Whole electrons as constraints: NF₂ as the N–F1 bond stretches, (7e, 6o)

The model geometry is C2v, with these bond lengths in Å: each N–F 1.33. Angle: F1–N–F2 104°. From there N–F1 is set to r = 1.33, 2.7, 3.3 and 4.3 Å, the pieces moving rigidly. At each point H is the Coulomb Hamiltonian of 7 electrons in the 6 active orbitals of a ²A″ CASSCF/cc-pVDZ solution, with 9 inner orbitals (8 a′, 1 a″) kept full. This finite model is defined by its integrals in double precision, and its lower bounds say nothing about the continuum.

The active orbitals are rotated to diagonalize their Löwdin population on one side of the bond, A (F1), assigned to A if that exceeds ½, and made natural within each side. At 4.3 Å, A has orbital 1 of these (Cs labels):
1 (a′): F1 2p
2 (a″): F2 2pπ
3 (a′): σ(N–F2); F2 2p 64%, N 2p 35%
4 (a″): N 2pπ
5 (a′): N 2p
6 (a′): σ*(N–F2); N 2p 54%, F2 2p 28%

E(r) is H's lowest doublet eigenvalue, in millihartree (mEh) from −253.248 hartree, and the stretching energy is E(4.3 Å) − E(1.33 Å). Do the density-matrix lower bounds share out fractions of an electron, and what does it buy to forbid that?

Energy bounds are rounded outwards (lower ones down, upper ones up). The gaps and percentages that follow come from the printed numbers.

⟨H⟩ is linear in the one- and two-electron density matrices (the moments), so its minimum under conditions that every state obeys is a lower bound, here certified in interval arithmetic. The minimizing moments are called the optimum. With annihilators a, occupations n = a†a and their total N, ⟨B†B⟩ ≥ 0 for any linear combination B of monomials aa (D), a†a† (Q) or a†a (G). For aaa (T1) or a†aa (T2), the three-electron terms cancel in ⟨B†B + BB†⟩ ≥ 0. With S_z = S = 1/2, the sum rules are ⟨X(N↑ − 4)⟩ = ⟨X(N↓ − 3)⟩ = ⟨XS₊⟩ = 0 for X = 1 or a†a.

A count K, meaning a sum of occupations with integer coefficients, has integer eigenvalues, so ⟨(K − j)(K − j − 1)⟩ ≥ 0 for every whole j. This cut is linear in the moments. It says that if ⟨K⟩ has the fractional part f, then K's variance is at least f(1 − f), where G only asks for 0.

Full CI gives a numerically exact trial state Ψ, and a stretching energy of 54.571 mEh. Each lower bound below is followed by its gap to the trial energy, as a share of that. N_A counts the active electrons on A, and is listed by its mean and variance (rounded and uncertified).
r | E ≤ | N_A in Ψ | E ≥ by DQG | its N_A | E ≥ by DQG+T1+T2 | its N_A
1.33 Å | 0.257 | 1.231, 0.354 | −2.12 (4.4%) | 1.231, 0.352 | 0.184 (0.13%) | 1.231, 0.354
2.7 Å | 53.670 | 1.004, 0.008 | 49.83 (7.0%) | 1.006, 0.010 | 53.592 (0.14%) | 1.004, 0.008
3.3 Å | 54.581 | 1.000, 0.001 | 50.88 (6.8%) | 1.002, 0.002 | 54.523 (0.11%) | 1.000, 0.001
4.3 Å | 54.828 | 1.000, 0.000 | 51.18 (6.7%) | 1.001, 0.001 | 54.772 (0.10%) | 1.000, 0.000
At 4.3 Å neither optimum clearly breaks the cut for N_A, but other counts can still be too sharp.

At 4.3 Å, Ψ has the leading weights |122110⟩ 0.974, |120112⟩ 0.016, |111211⟩ 0.0066, |121111⟩ 0.0025 (digits are occupations), and the mean occupations 1.00, 1.99, 1.96, 1.01, 1.00, 0.04. The DQG optimum has 1.00, 1.99, 1.95, 1.00, 1.00, 0.05. A search over coefficients 0 and ±1 now adds, at first one at a time, cuts that are violated by over 0.001 (n with no arrow counts both spins). Each line describes the optimum under the cuts above it, only the first few are shown, and a sum marked ≈ was taken before rounding. From DQG, each line's cut is the best of up to six tried.

From DQG, where E ≥ 51.18:
K = n₁ + n₃ + n₆↑ − n₄ − n₅ has the mean 0.972 and the variance 0.011, below 0.972×0.028 = 0.027 (in Ψ, 0.973 and 0.033). Imposing ⟨K(K − 1)⟩ ≥ 0 gives E ≥ 51.47, with 7.9% of the gap closed.
K = n₄ + n₆↓ − n₁ has the mean 0.0261 and the variance 0.0162, below 0.0261×0.9739 = 0.0254 (in Ψ, 0.0272 and 0.0330). Imposing ⟨K(K − 1)⟩ ≥ 0 gives E ≥ 51.54, with 9.9% of the gap closed so far.
K = n₁↑ + n₂↑ + n₅↑ + n₆↓ − n₂↓ − n₄↓ − n₅↓ − n₆↑ has the mean 0.834 and the variance 0.124, below 0.834×0.166 = 0.138 (in Ψ, 0.829 and 0.158). Imposing ⟨K(K − 1)⟩ ≥ 0 gives E ≥ 51.59, with 11% of the gap closed so far.
K = n₂↓ + n₄ + n₆↑ − n₁ has the mean 1.0206 and the variance 0.0121, below 0.0206×0.9794 = 0.0202 (in Ψ, 1.0231 and 0.0238). Imposing ⟨(K − 1)(K − 2)⟩ ≥ 0 gives E ≥ 51.62, with 12% of the gap closed so far.
K = n₂↓ + n₄ + n₅ + n₆↑ − n₁ has the mean 2.0235 and the variance 0.0169, below 0.0235×0.9765 = 0.0229 (in Ψ, 2.0231 and 0.0238). Imposing ⟨(K − 2)(K − 3)⟩ ≥ 0 gives E ≥ 51.67, with 13% of the gap closed so far.

At 2.7 Å, the orbitals are 1 [F1 2p, a′], 2 [F2 2pπ, a″], 3 [σ(N–F2), a′], 4 [N 2pπ, a″], 5 [N 2p, a′] and 6 [σ*(N–F2), a′], with the first on A. Ψ has the leading weights |122110⟩ 0.967, |120112⟩ 0.016, |111211⟩ 0.0067, |222100⟩ 0.0056, and the mean occupations 1.00, 1.99, 1.96, 1.01, 1.00, 0.04. The DQG optimum has 1.01, 1.99, 1.95, 1.00, 1.00, 0.05.

From DQG, where E ≥ 49.83:
K = n₃ + n₆↑ − n₄ has the mean 0.9725 and the variance 0.0190, below 0.9725×0.0275 = 0.0267 (in Ψ, 0.9729 and 0.0335). Imposing ⟨K(K − 1)⟩ ≥ 0 gives E ≥ 49.90, with 1.8% of the gap closed.
K = n₁↓ + n₂↓ + n₄↓ + n₅↓ + n₆↑ − n₂↑ − n₅↑ − n₆↓ has the mean 0.187 and the variance 0.139, below 0.187×0.813 = 0.152 (in Ψ, 0.192 and 0.171). Imposing ⟨K(K − 1)⟩ ≥ 0 gives E ≥ 49.95, with 3.1% of the gap closed so far.
K = n₁ + n₄ + n₅ − n₃ − n₆ has the mean 1.0083 and the variance 0.0043, below 0.0083×0.9917 = 0.0082 (in Ψ, 1.0070 and 0.0088). Imposing ⟨(K − 1)(K − 2)⟩ ≥ 0 gives E ≥ 50.00, with 4.4% of the gap closed so far.
K = n₃↓ + n₆↓ − n₁↑ has the mean 0.6644 and the variance 0.2200, below 0.6644×0.3356 = 0.2230 (in Ψ, 0.6620 and 0.2251). Imposing ⟨K(K − 1)⟩ ≥ 0 gives E ≥ 50.01, with 4.7% of the gap closed so far.
K = n₃ + n₆↑ has the mean 1.9776 and the variance 0.0204, below 0.9776×0.0224 = 0.0219 (in Ψ, 1.9801 and 0.0200). Imposing ⟨(K − 1)(K − 2)⟩ ≥ 0 gives E ≥ 50.03, with 5.2% of the gap closed so far.

The lower bounds after up to 38 such cuts each (at most 12 a round), with the share of each gap that the cut for N_A alone closes, and that all of them close (– if the search found none violated by over 0.001 at the start, or there was no gap):
r | DQG and cuts | N_A alone | all cuts | DQG+T1+T2 and cuts | N_A alone | all cuts
1.33 Å | −2.12 (4.4%) | – | – | 0.184 (0.13%) | – | –
2.7 Å | 50.09 (6.6%) | – | 6.8% | 53.592 (0.14%) | – | –
3.3 Å | 51.45 (5.7%) | – | 15% | 54.523 (0.11%) | – | –
4.3 Å | 51.87 (5.4%) | – | 19% | 54.772 (0.10%) | – | –

At 4.3 Å, DQG with cuts (17 s, the whole search included) is still looser than DQG+T1+T2 without (4.4 s). In this orbital space the stretching energy is at least 51.18 − 0.257 = 50.923 mEh by DQG, and at least 54.772 − 0.257 = 54.515 by DQG+T1+T2.